Bounds along a uniform stretch of LiHe₂H⁶⁺ (line)

Two electrons move in the continuum around fixed nuclei: Li, H, He(1) and He(2) lie on a line in that order, with spacing R. In atomic units Ĥ = h₁ + h₂ + 1/r₁₂ + 15/R, with h = −∇²/2 − 3/r_Li − 1/r_H − 2/r_He(1) − 2/r_He(2), and the last term of Ĥ is the Coulomb energy among the centres. The point group is C∞v, of whose rotations about the z axis only multiples of 45° are used to sort the states. Enclose the lowest singlet and triplet at R = 0.8, 1.25 and 2, and the two-electron levels between those sizes.

Bounds are rounded outwards (lower ones down, upper ones up), with a²L rounded down and the tangents' coefficients up. Gaps come from the printed numbers.

Certified lower bounds on the lowest few levels of h are:

R | 1σ | 2σ | 3σ | 4σ | 1π
0.8 | −8.123 | −7.330 | −5.249 | −3.552 | −4.232
1.25 | −6.681 | −5.693 | −4.546 | −3.767 | −3.322
2 | −5.848 | −4.303 | −3.717 | −3.259 | −2.511

The electrons' repulsion is positive, so filling those levels gives a lower bound, called bare. Bazley's bound restores part of the repulsion, by the Cauchy–Schwarz inequality 1/r₁₂ ≥ (Q r₁₂ Q)⁻¹ on a set Q of orbital pairs. Correlated Gaussians give the upper bound. If that lies below Bazley's bound ρ on the next level of the same symmetry (or a later one, if several are treated together), their residual, weighted by the inverse kinetic energy, gives a third lower bound (Temple and Lehmann). The lowest singlet has no node and so is totally symmetric, while for other spins the lower bounds are taken over every symmetry and Gaussians are tried in the likeliest. The leading configurations' weights are uncertified. These first tables omit the Coulomb energy among the centres, and give in brackets the gap to the upper bound as a share of the trial function's mean electron repulsion W.

R | lowest singlet found | W | bare | Bazley | ρ | best enclosure
0.8 | ¹Σ⁺ (1σ)² 75%, 1σ 2σ 18% | 0.866 | −16.246 | −15.165 (5.3%) | −14.253 | [−15.119812, −15.119136] (0.078%)
1.25 | ¹Σ⁺ 1σ 2σ 85%, (1σ)² 13% | 0.492 | −13.362 | −12.030 (4.7%) | −11.786 | [−12.00888, −12.00705] (0.37%)
2 | ¹Σ⁺ (1σ)² 94% | 1.531 | −11.696 | −10.148 (12%) | −9.908 | [−9.971716, −9.971047] (0.044%)

R | lowest triplet found | W | bare | Bazley | ρ | best enclosure
0.8 | ³Σ⁺ 1σ 2σ 99% | 0.610 | −15.453 | −14.834 (2.3%) | −12.698 | [−14.820133, −14.819990] (0.023%)
1.25 | ³Σ⁺ 1σ 2σ 99% | 0.386 | −12.374 | −11.980 (1.7%) | −10.811 | [−11.973503, −11.973336] (0.043%)
2 | ³Σ⁺ 1σ 2σ over 99% | 0.241 | −10.151 | −9.908 (8.5%) | −9.378 | [−9.887609, −9.887442] (0.069%)

R | triplet − singlet with Bazley's bounds | with the best
0.8 | [0.285136, 0.345010] | [0.299003, 0.299822]
1.25 | [0.02705, 0.056664] | [0.033547, 0.035544]
2 | [0.063047, 0.260558] | [0.083438, 0.084274]

Scaling lengths by R turns R²Ĥ into a kinetic energy plus R times a fixed potential, so for the total energy R²E is concave. At each size a, adding the centres' unrounded energy gives totals L ≤ E ≤ U. Chords of a²L bound R²E from below, and the trial function, of kinetic energy T, gives the tangent a²T + a(U − T)R from above. U is raised by 0.0001, which covers the rounding of T for R ≥ a/2.

a | singlet [L, U] | T | a²L | tangent | halfway to the next size
0.8 | [3.6301, 3.6310] | 6.5930 | 2.3232 | 4.2196 − 2.3696R | E(1.025) ∈ [1.09, 1.71]
1.25 | [−0.0089, −0.0069] | 6.4151 | −0.0140 | 10.0236 − 8.0275R | E(1.625) ∈ [−1.88, −1.14]
2 | [−2.4718, −2.4709] | 7.1770 | −9.8872 | 28.7080 − 19.2958R | —

a | triplet [L, U] | T | a²L | tangent | halfway to the next size
0.8 | [3.9298, 3.9302] | 7.5189 | 2.5150 | 4.8121 − 2.8709R | E(1.025) ∈ [1.21, 1.78]
1.25 | [0.0264, 0.0268] | 6.5628 | 0.0412 | 10.2544 − 8.1700R | E(1.625) ∈ [−1.81, −1.14]
2 | [−2.3877, −2.3873] | 6.3617 | −9.5508 | 25.4468 − 17.4980R | —